Ranking five arrangements of CH₂⁶⁺ at R = 0.6 bohr

Two electrons (three for doublets and quartets) move in the continuum around fixed charges Z = 6, 1 and 1. In atomic units Ĥ is the sum of h = −∇²/2 − ΣZ/r for each electron and the Coulomb energies among the electrons and among the centres. With R = 0.6, the shapes are:
(a) H(1), C and H(2) lie on a line in that order, with spacing R (D∞h)
(b) C, H(1) and H(2) lie on a line in that order, with spacing R (C∞v)
(c) H(1) and H(2) are each a distance R from C, at an angle of 90° (C2v, in the yz plane)
(d) H(1) and H(2) are each a distance R from C, at an angle of 120° (C2v, in the yz plane)
(e) C, H(1) and H(2) form an equilateral triangle of side R (C2v, in the yz plane)
How are their lowest singlets, triplets, doublets and quartets ordered?

Bounds are rounded outwards (lower ones down, upper ones up). Widths come from the printed bounds.

Each shape's own Coulomb energy, and certified bounds on its lowest one-electron levels, are:

shape | centres' energy | lower bounds on the levels of h
(a) | 2·6/0.6 + 1/1.2 ≈ 20.833 | 1σg −21.332, 1σu −7.895, 2σg −6.889
(b) | 1/0.6 + 6/0.6 + 6/1.2 ≈ 16.667 | 1σ −20.521, 2σ −7.931, 1π −6.469
(c) | 2·6/0.6 + 1/0.8485 ≈ 21.179 | 1a₁ −21.354, 2a₁ −7.893, 1b₂ −7.512
(d) | 2·6/0.6 + 1/1.039 ≈ 20.962 | 1a₁ −21.343, 1b₂ −7.722, 2a₁ −7.500
(e) | 1/0.6 + 2·6/0.6 ≈ 21.667 | 1a₁ −21.367, 2a₁ −8.332, 1b₂ −7.253

The electrons' repulsion is positive, so filling those levels gives a lower bound, called bare. Bazley's bound restores part of the repulsion, by the Cauchy–Schwarz inequality 1/r₁₂ ≥ (Q r₁₂ Q)⁻¹ on a set Q of orbital pairs. Correlated Gaussians give the upper bound. If that lies below Bazley's bound ρ on the next level of the same symmetry (or a later one, if several are treated together), their residual, weighted by the inverse kinetic energy, gives a third lower bound (Temple and Lehmann). The lowest singlet has no node and so is totally symmetric, while for other spins the lower bounds are taken over every symmetry and Gaussians are tried in the likeliest. The leading configurations' weights are uncertified. Energies below include the centres' own, unrounded. Each enclosure's width is divided by the difference between the table's highest and lowest upper bounds, and braces group overlapping enclosures.

singlet | lowest found | bare | Bazley | best enclosure | width
(a) | ¹Σg⁺ (1σg)² 99% | −21.831 | −18.480 | [−18.2278665, −18.2278525] | 0.00042%
(b) | ¹Σ⁺ (1σ)² 99% | −24.376 | −21.024 | [−20.7808446, −20.7808200] | 0.00074%
(c) | ¹A₁ (1a₁)² 99% | −21.530 | −18.174 | [−17.9263022, −17.9262758] | 0.00080%
(d) | ¹A₁ (1a₁)² 99% | −21.724 | −18.372 | [−18.1183685, −18.1183469] | 0.00065%
(e) | ¹A₁ (1a₁)² 99% | −21.068 | −17.718 | [−17.4714196, −17.4713928] | 0.00081%

So (b) < (a) < (d) < (c) < (e), with (b) the lowest of these by at least 2.5529535. Of 10 comparisons with the upper bounds, the bare bounds settle 0, Bazley's 8 and the best 10. Without the centres' energy the order is (e) < (c) < (d) < (a) < (b).

triplet | lowest found | bare | Bazley | best enclosure | width
(a) | ³Σu⁺ 1σg 1σu 99% | −8.394 | −6.920 | [−6.901168, −6.900942] | 0.0058%
(b) | ³Σ⁺ 1σ 2σ 98% | −11.786 | −10.472 | [−10.457525, −10.457111] | 0.011%
(c) | ³A₁ 1a₁ 2a₁ 98% | −8.069 | −6.659 | [−6.638217, −6.637636] | 0.015%
(d) | ³B₂ 1a₁ 1b₂ 99% | −8.103 | −6.638 | [−6.617814, −6.617670] | 0.0037%
(e) | ³A₁ 1a₁ 2a₁ 99% | −8.033 | −6.594 | [−6.573455, −6.573039] | 0.011%

So (b) < (a) < (c) < (d) < (e), with (b) the lowest of these by at least 3.555943. Of 10 comparisons with the upper bounds, the bare bounds settle 4, Bazley's 9 and the best 10. Without the centres' energy the order is (e) < (c) < (a) < (d) < (b).

doublet | lowest found | bare | Bazley | best enclosure | width
(a) | ²Σu⁺ | −29.726 | −23.447 | [−23.1730, −23.1504] | 0.71%
(b) | ²Σ⁺ | −32.307 | −26.345 | [−26.0926, −26.0682] | 0.77%
(d) | ²B₂ | −29.446 | −23.191 | [−23.133, −22.8967] | 7.5%

No doublet was sought for (c) or (e). For the others (b) < (a) < (d), with (b) the lowest of these by at least 2.8952. Of 3 comparisons with the upper bounds, the bare bounds settle 0, Bazley's 2 and the best 3. Without the centres' energy the order is {(d), (a)} < (b).

quartet | lowest found | bare | Bazley | best enclosure | width
(a) | ⁴Σu⁺ | −15.283 | −11.765 | [−11.7454, −11.7308] | 0.50%
(b) | ⁴Π | −18.255 | −14.663 | [−14.663, −14.623] | 1.4%
(d) | ⁴B₂ | −15.603 | −11.822 | [−11.822, −11.776] | 1.6%

No quartet was sought for (c) or (e). For the others (b) < (d) < (a), with (b) the lowest of these by at least 2.801. Of 3 comparisons with the upper bounds, the bare bounds settle 0, Bazley's 3 and the best 3. Without the centres' energy the order is (d) < (a) < (b).